A lower bound worked in full for the cyclopropenyl radical (C₃H₃), (3e, 3o)

The model geometry is Cs, with these bond lengths in Å: C1–C2, C2–C3 1.46; C1–C3 1.32; C1–H1, C3–H3 1.08; C2–H2 1.09. Angles: H2–C2–C1 129°, H1–C1–C2 148°. Dihedrals: C3–C2–C1–H1 178°, H2–C2–C1–C3 about 114°. H is the Coulomb Hamiltonian of 3 electrons in the 3 natural orbitals of a ²A′ CASSCF/cc-pVDZ solution, with 9 inner orbitals (6 a′, 3 a″) kept full.

Orbitals (Cs labels; main atomic weights):
1 (a′): mixed; C1/C3 2p 86%, C2 2p 13%
2 (a′): on C2; C2 2p 69%, C1/C3 2p 14%
3 (a″): mixed; C1/C3 2p 100%

With E_pq = Σ_σ a†_pσ a_qσ, and leaving out the constant energy of the nuclei and inner orbitals, H = Σ h_pq E_pq + ½ Σ (pq|rs)(E_pq E_rs − δ_qr E_ps). The integrals below, rounded to whole millihartrees (mEh), define this finite model, whose lower bounds say nothing about the continuum. Those not related to them by permutation symmetry are zero.
h₁₁ = −1210, h₂₂ = −953, h₃₃ = −845, h₁₂ = −56
(11|11) = 442, (22|22) = 521, (33|33) = 495, (11|22) = 341, (11|33) = 451, (22|33) = 307
(12|12) = 51, (13|13) = 122, (23|23) = 19
(11|12) = −29, (12|22) = 81, (12|33) = −52, (13|23) = −44

Enclose its lowest doublet energy E by a trial state and a certificate short enough to check.

Energy bounds are rounded outwards (lower ones down, upper ones up), and floors on eigenvalues and the certificate's constant are rounded down. Gaps come from the printed energies.

The determinant Φ with occupations |210⟩ has E₀ = 2h₁₁ + h₂₂ + (11|11) + 2(11|22) − (12|12) = −2300. These orthogonal functions have its spin:
E₃₁²Φ/2, with coupling to Φ (13|13) = 122, lies −2h₁₁ + 2h₃₃ − (11|11) + (33|33) − 2(11|22) + 2(22|33) + (12|12) − (23|23) = 747 above it
E₃₁E₃₂Φ, with coupling to Φ (13|23) = −44, lies −h₁₁ − h₂₂ + 2h₃₃ − (11|11) + (33|33) − 2(11|22) + 2(11|33) + (12|12) − (13|13) = 675 above it
On Φ and these, H − E₀ has the lower triangle [0; 122, 747; −44, 116, 675]. The coefficients 1, −0.17, 0.09 give E ≤ −2300 − 25.8938/1.037 ≤ −2324.96. Full CI, which is numerically exact, gives E ≤ −2325.048, so the correlation energy E₀ − E is 25.048 mEh.

On 3 electrons, H is a sum over pairs of K = (h + h′)/2 + v, where h and h′ act on the pair's two electrons and v is their repulsion. A doublet has on average 1.5 singlet and 1.5 triplet pairs. Each costs at least K's lowest eigenvalue for its spin (the D condition). The normalized pair 11 has 2×(−1210)/2 + 442 = −768.0, and 12 has (−1210 − 953)/2 + 341 ± 51. Here are K's blocks, as rounded lower triangles, each with a floor on its eigenvalues that was proved by exact elimination.
Singlet 11, 12, 22, 33: [−768.0; −80.6, −689.5; 51.0, 75.0, −432.0; 122.0, −62.2, 19.0, −350.0] ≥ −844.6
Singlet 13, 23: [−454.5; −124.0, −573.0] ≥ −651.2
Triplet 12: −791.5
Triplet 13, 23: [−698.5; −36.0, −611.0] ≥ −711.5
So E ≥ −1.5×844.6 − 1.5×791.5 ≥ −2454.2, a gap of 516% of the correlation energy.

Holes give the Q condition. The full shell has the Fock elements F₁₁ = −1210 + 442 + 2×341 − 51 + 2×451 − 122 = 643, F₂₂ = −953 + 521 + 2×341 − 51 + 2×307 − 19 = 794, F₃₃ = −845 + 495 + 2×451 − 122 + 2×307 − 19 = 1025 and F₁₂ = −64, and the energy tr(h + F) = −546. Its 3 holes have −F for h and the same repulsion, and form 1.5 singlet and 1.5 triplet pairs.
Singlet 11, 12, 22, 33: [−201.0; 4.2, −326.5; 51.0, 159.8, −273.0; 122.0, −62.2, 19.0, −530.0] ≥ −591.3
Singlet 13, 23: [−261.0; −64.0, −583.5] ≥ −595.8
Triplet 12: −428.5
Triplet 13, 23: [−505.0; 24.0, −621.5] ≥ −626.3
So E ≥ −546 − 1.5×595.8 − 1.5×626.3 ≥ −2379.2, a gap of 216%.

Subtracting squares first does better. Let γ_pq = ⟨E_pq⟩ and Γ_pq,rs = Σ_στ ⟨a†_pσ a†_qτ a_sτ a_rσ⟩ = Γ_qp,sr = Γ_rs,pq in a real state, so that ⟨H⟩ = Σ h_pq γ_pq + ½ Σ (pr|qs) Γ_pq,rs. ‖B‖² is ⟨B†B⟩ summed over any spin components, P†_pq = a†_p↑a†_q↓ + a†_q↑a†_p↓ (one term if p = q), and T†_pq creates a normalized triplet pair.
s₁ = ‖P†₁₁ − 0.46P†₁₂ − 0.4P†₂₂ + 0.22P†₃₃‖² = 1.6316 − 1.2116γ₁₁ − 0.3716γ₂₂ − 0.0484γ₃₃ + 0.552γ₁₂ + 0.5Γ₁₁,₁₁ + 0.2116Γ₁₂,₁₂ + 0.2116Γ₁₂,₂₁ + 0.08Γ₂₂,₂₂ + 0.0242Γ₃₃,₃₃ − 0.92Γ₁₁,₁₂ − 0.4Γ₁₁,₂₂ + 0.22Γ₁₁,₃₃ + 0.368Γ₁₂,₂₂ − 0.2024Γ₁₂,₃₃ − 0.088Γ₂₂,₃₃
s₂ = ‖P†₂₂ + 0.57P†₁₁ + 0.4P†₁₂ + 0.06P†₃₃‖² = 1.6485 − 0.4849γ₁₁ − 1.16γ₂₂ − 0.0036γ₃₃ − 1.256γ₁₂ + 0.16245Γ₁₁,₁₁ + 0.16Γ₁₂,₁₂ + 0.16Γ₁₂,₂₁ + 0.5Γ₂₂,₂₂ + 0.0018Γ₃₃,₃₃ + 0.456Γ₁₁,₁₂ + 0.57Γ₁₁,₂₂ + 0.0342Γ₁₁,₃₃ + 0.8Γ₁₂,₂₂ + 0.048Γ₁₂,₃₃ + 0.06Γ₂₂,₃₃
s₃ = ‖T†₁₃ − 0.01T†₂₃‖² = 3.0003 − 1.5γ₁₁ − 0.00015γ₂₂ − 1.50015γ₃₃ + 0.03γ₁₂ + 0.5Γ₁₃,₁₃ − 0.5Γ₁₃,₃₁ + 0.00005Γ₂₃,₂₃ − 0.00005Γ₂₃,₃₂ − 0.01Γ₁₃,₂₃ + 0.01Γ₁₃,₃₂
s₄ = ‖E₁₃ + 0.17E₃₁ − 0.1E₃₂‖² = 0.0289γ₁₁ + 0.01γ₂₂ + γ₃₃ − 0.034γ₁₂ + 1.0289Γ₁₃,₃₁ + 0.01Γ₂₃,₃₂ + 0.34Γ₁₁,₃₃ − 0.2Γ₁₂,₃₃ − 0.034Γ₁₃,₃₂

In ⟨H⟩ − 121s₁ − 168.3s₂ − 211.6s₃ − 144.4s₄, these coefficients change:
constant: −1.6316×121 − 1.6485×168.3 − 3.0003×211.6 ≥ −1109.73
γ₁₁: −1210 + 1.2116×121 + 0.4849×168.3 + 1.5×211.6 − 0.0289×144.4 ≈ −668.56
γ₂₂: −953 + 0.3716×121 + 1.16×168.3 + 0.00015×211.6 − 0.01×144.4 ≈ −714.22
γ₃₃: −845 + 0.0484×121 + 0.0036×168.3 + 1.50015×211.6 − 144.4 ≈ −665.51
γ₁₂: −112 − 0.552×121 + 1.256×168.3 − 0.03×211.6 + 0.034×144.4 ≈ 31.15
Γ₁₁,₁₁: 221 − 0.5×121 − 0.16245×168.3 ≈ 133.16
Γ₁₂,₁₂: 341 − 0.2116×121 − 0.16×168.3 ≈ 288.47
Γ₁₂,₂₁: 51 − 0.2116×121 − 0.16×168.3 ≈ −1.53
Γ₁₃,₁₃: 451 − 0.5×211.6 = 345.2
Γ₁₃,₃₁: 122 + 0.5×211.6 − 1.0289×144.4 ≈ 79.23
Γ₂₂,₂₂: 260.5 − 0.08×121 − 0.5×168.3 = 166.67
Γ₂₃,₂₃: 307 − 0.00005×211.6 ≈ 306.99
Γ₂₃,₃₂: 19 + 0.00005×211.6 − 0.01×144.4 ≈ 17.57
Γ₃₃,₃₃: 247.5 − 0.0242×121 − 0.0018×168.3 ≈ 244.27
Γ₁₁,₁₂: −58 + 0.92×121 − 0.456×168.3 ≈ −23.42
Γ₁₁,₂₂: 51 + 0.4×121 − 0.57×168.3 ≈ 3.47
Γ₁₁,₃₃: 122 − 0.22×121 − 0.0342×168.3 − 0.34×144.4 ≈ 40.53
Γ₁₂,₂₂: 162 − 0.368×121 − 0.8×168.3 ≈ −17.17
Γ₁₂,₃₃: −88 + 0.2024×121 − 0.048×168.3 + 0.2×144.4 ≈ −42.71
Γ₁₃,₂₃: −104 + 0.01×211.6 ≈ −101.88
Γ₁₃,₃₂: −88 − 0.01×211.6 + 0.034×144.4 ≈ −85.21
Γ₂₂,₃₃: 19 + 0.088×121 − 0.06×168.3 = 19.55
Sharing each, unrounded, among its equal moments gives new integrals, and a new K.
Singlet 11, 12, 22, 33: [−402.24; −5.55, −404.45; 3.47, −1.12, −380.88; 40.53, −30.20, 19.55, −176.97] ≥ −409.40
Singlet 13, 23: [−242.61; −85.76, −365.31] ≥ −409.41
Triplet 12: at least −401.40
Triplet 13, 23: [−401.06; −0.55, −400.44] ≥ −401.39
So E ≥ −1109.73 − 1.5×409.41 − 1.5×401.40 ≥ −2325.95, a gap of 3.6%, and with the short trial state −2325.95 ≤ E ≤ −2324.96.

What each square buys, with the weights optimized afresh each time:
square | E ≥ with those up to it | E ≥ with all but it
s₁ | −2424.4 | −2398.7
s₂ | −2408.8 | −2410.7
s₃ | −2380.2 | −2398.0
s₄ | −2326.0 | −2380.2

A semidefinite program over all squares of aa, a†a† and a†a (DQG) certifies −2325.236 (a gap of 0.75%, in 0.04 s). Adding T1 and T2′, the sums of two squares of cubic operators whose three-electron terms cancel, gives −2325.049 (exact but for rounding).